Intermediate Hamiltonians for the field of a Gaussian charge

In the continuum in three dimensions, H = −½∇² + V(r) in atomic units, with V(r) = −erf(0.25r)/r. Bound the lowest level E with ℓ = 0 and with ℓ = 1, by splitting off a solvable Coulomb Hamiltonian H₀ and projecting the rest on N functions. Errors, in brackets, are relative to the binding energy.

Bounds are rounded outwards (lower ones down, upper ones up), and the Sturmians' κ and Z in the safe direction. Errors come from the printed numbers.

Write H = H₀ + W with W > 0. By Cauchy–Schwarz, W ≥ Σ|i⟩(B⁻¹)ᵢⱼ⟨j| for any N functions, where Bᵢⱼ = ⟨i|1/W|j⟩. Bazley takes H₀'s lowest eigenstates, so the levels are bounded below by those of an N×N matrix, but capped at the first level of H₀ that is left out. Ritz's upper bound uses ⟨i|W|j⟩ in place of B⁻¹. Integrals and eigenvalues are enclosed in interval arithmetic, and errors are measured from the middle of a validated node count's interval. The tables give that matrix's lowest eigenvalue, the cap, and the resulting bounds.

For ℓ = 0, −0.153632290 < E < −0.153632289, and the next level is between −0.06791 and −0.06790. The base potential −1.05/r leaves W = 1.05/r − erf(0.25r)/r. H₀'s levels begin −0.55125, −441/3200 and −49/800, and its first two reduced radial functions are r e^(−21r/20) and (1 − 21r/40)r e^(−21r/40). In the first, ⟨1/W⟩ ≈ 2.94509, whose inverse 0.339548 replaces ⟨W⟩ ≈ 0.834669. For N = 2, with normalized functions, B ≈ [[2.94509, −3.88508], [−3.88508, 73.3883]] and B⁻¹ ≈ [[0.365041, 0.0193248], [0.0193248, 0.0146492]].
N | matrix's lowest | cap | lower | Ritz | lower, next level
1 | −0.2117 | −441/3200 | −0.212 (38%) | 0.284 (285%) | −0.1379 (103%)
2 | −0.1917 | −49/800 | −0.192 (25%) | −0.1479 (3.7%) | −0.1178 (73%)
3 | −0.1867 | −441/12800 | −0.187 (22%) | −0.1485 (3.3%) | −0.1126 (66%)
4 | −0.1848 | −0.02205 | −0.185 (20%) | −0.1487 (3.2%) | −0.1104 (63%)
6 | −0.1833 | −9/800 | −0.184 (20%) | −0.1489 (3.1%) | −0.1086 (60%)

The deeper base −3.8/r, tuned for N = 6, has the levels −7.22, −1.805 and −361/450. In its lowest state, ⟨1/W⟩ ≈ 0.1080978, whose inverse 9.25088 replaces ⟨W⟩ ≈ 14.1591. For N = 2, with normalized functions, B ≈ [[0.1080978, −0.04297525], [−0.04297525, 0.4755807]] and B⁻¹ ≈ [[9.59560, 0.867095], [0.867095, 2.18105]].
N | matrix's lowest | cap | lower | Ritz | lower, next level
1 | 2.031 | −1.805 | −1.81 (1080%) | 6.94 (4620%) | −1.81 (2570%)
2 | 0.0524 | −361/450 | −0.803 (423%) | 0.185 (220%) | −0.803 (1080%)
3 | −0.1383 | −0.45125 | −0.452 (194%) | −0.123 (20%) | −0.452 (566%)
4 | −0.154512 | −0.2888 | −0.289 (88%) | −0.1525 (0.74%) | −0.289 (326%)
6 | −0.15469 | −361/2450 | −0.1547 (0.69%) | −0.15295 (0.44%) | −0.1474 (117%)
The cap sets the lower bound on E at N = 1, 2, 3 and 4.

Bound Coulomb states are not complete, but the Sturmians Sₙ, which are r e^(−κr) times Laguerre polynomials orthonormal in the weight 1/r, are. With a base −Z/r, they make H₀ + ½κ² diagonal, with entries κ(n + 1) − Z for n = 0, 1, …. Projecting W on Sₙ/r then proves E ≥ −½κ² if that diagonal plus B⁻¹ is positive, and no omitted entry is negative. Any Z ≥ 1 keeps W positive, and Z is taken about as large as the omitted entries allow. The Ritz column uses its own κ, at which −½κ² is its result. For N = 1, κ = 0.5584 and Z = 1.11 give the entries −0.5516 and 0.0068, and B⁻¹ ≈ 0.551770 lifts the first to 0.00017. For N = 2, κ = 0.55461 and Z = 1.66 give the entries −1.10539, −0.55078 and 0.00383. Then B ≈ [[0.8530502, −0.1924215], [−0.1924215, 1.097910]], and the sum [[0.1151253, 0.2139095], [0.2139095, 0.3975316]] has determinant 8.7×10⁻⁶.
N | κ | Z | lower | Sturmian Ritz | time
1 | 0.5584 | 1.11 | −0.1560 (1.5%) | −0.115 (25%) | 50 ms
2 | 0.55461 | 1.66 | −0.15380 (0.11%) | −0.1525 (0.74%) | 0.2 s
3 | 0.554334 | 2.2 | −0.153644 (0.0076%) | −0.15340 (0.15%) | 0.2 s
4 | 0.554318 | 2.7 | −0.1536343 (0.0013%) | −0.153617 (0.010%) | 0.3 s
6 | 0.55431484 | 3.8 | −0.15363248 (0.00012%) | −0.1536302 (0.0014%) | 0.7 s
From below, two Sturmians beat the best result with six bound states.

For ℓ = 1, −0.092915091 < E < −0.092915090, and the next level is between −0.04553 and −0.04552. With the base −1.05/r, H₀'s levels begin −441/3200, −49/800 and −441/12800, and its first two reduced radial functions are r²e^(−21r/40) and (1 − 7r/40)r²e^(−7r/20). In the first, ⟨1/W⟩ ≈ 49.3092, whose inverse 0.0202802 replaces ⟨W⟩ ≈ 0.0806816. For N = 2, with normalized functions, B ≈ [[49.30924, −44.21203], [−44.21203, 231.0316]] and B⁻¹ ≈ [[0.0244807, 0.00468482], [0.00468482, 0.00522494]].
N | matrix's lowest | cap | lower | Ritz | lower, next level
1 | −0.11753 | −49/800 | −0.1176 (27%) | −0.0571 (39%) | −0.0613 (35%)
2 | −0.11371 | −441/12800 | −0.1138 (22%) | −0.0851 (8.4%) | −0.0557 (22%)
3 | −0.11223 | −0.02205 | −0.1123 (21%) | −0.0869 (6.5%) | −0.0550 (21%)
4 | −0.11150 | −49/3200 | −0.1115 (20%) | −0.0875 (5.8%) | −0.0547 (20%)
6 | −0.11083 | −441/51200 | −0.1109 (19%) | −0.0881 (5.2%) | −0.0544 (19%)

The deeper base −3.4/r, tuned for N = 6, has the levels −1.445, −289/450 and −0.36125. In its lowest state, ⟨1/W⟩ ≈ 0.500574, whose inverse 1.99771 replaces ⟨W⟩ ≈ 2.62191. For N = 2, with normalized functions, B ≈ [[0.500574, −0.207854], [−0.207854, 1.43322]] and B⁻¹ ≈ [[2.12572, 0.308284], [0.308284, 0.742439]].
N | matrix's lowest | cap | lower | Ritz | lower, next level
1 | 0.5527 | −289/450 | −0.643 (592%) | 1.18 (1370%) | −0.643 (1310%)
2 | −0.03295 | −0.36125 | −0.362 (290%) | 0.0059 (106%) | −0.362 (695%)
3 | −0.09000 | −0.2312 | −0.232 (150%) | −0.0878 (5.5%) | −0.232 (410%)
4 | −0.09290626 | −289/1800 | −0.1606 (73%) | −0.092859 (0.060%) | −0.161 (254%)
6 | −0.09292473 | −289/3200 | −0.0929248 (0.010%) | −0.0929059 (0.0099%) | −0.0904 (99%)
The cap sets the lower bound on E at N = 1, 2, 3 and 4.

With Sturmians, the entries are κ(n + 2) − Z. For N = 1, κ = 0.4324 and Z = 1.29 give the entries −0.4252 and 0.0072, and B⁻¹ ≈ 0.4253146 lifts the first to 0.00011. For N = 2, κ = 0.431143 and Z = 1.72 give the entries −0.857714, −0.426571 and 0.004572. Then B ≈ [[1.13801512, −0.179951008], [−0.179951008, 1.18243586]], and the sum [[0.04267670, 0.1370275], [0.1370275, 0.4399946]] has determinant 9.8×10⁻⁷.
N | κ | Z | lower | Sturmian Ritz | time
1 | 0.4324 | 1.29 | −0.09349 (0.62%) | −0.0844 (9.2%) | 60 ms
2 | 0.431143 | 1.72 | −0.092943 (0.030%) | −0.09257 (0.37%) | 0.2 s
3 | 0.431108 | 2.1 | −0.092928 (0.014%) | −0.092893 (0.024%) | 0.3 s
4 | 0.431092 | 2.5 | −0.0929202 (0.0055%) | −0.092895 (0.022%) | 0.4 s
6 | 0.43108074 | 3.4 | −0.09291531 (0.00024%) | −0.0929118 (0.0035%) | 1.1 s
From below, four Sturmians beat the best result with six bound states.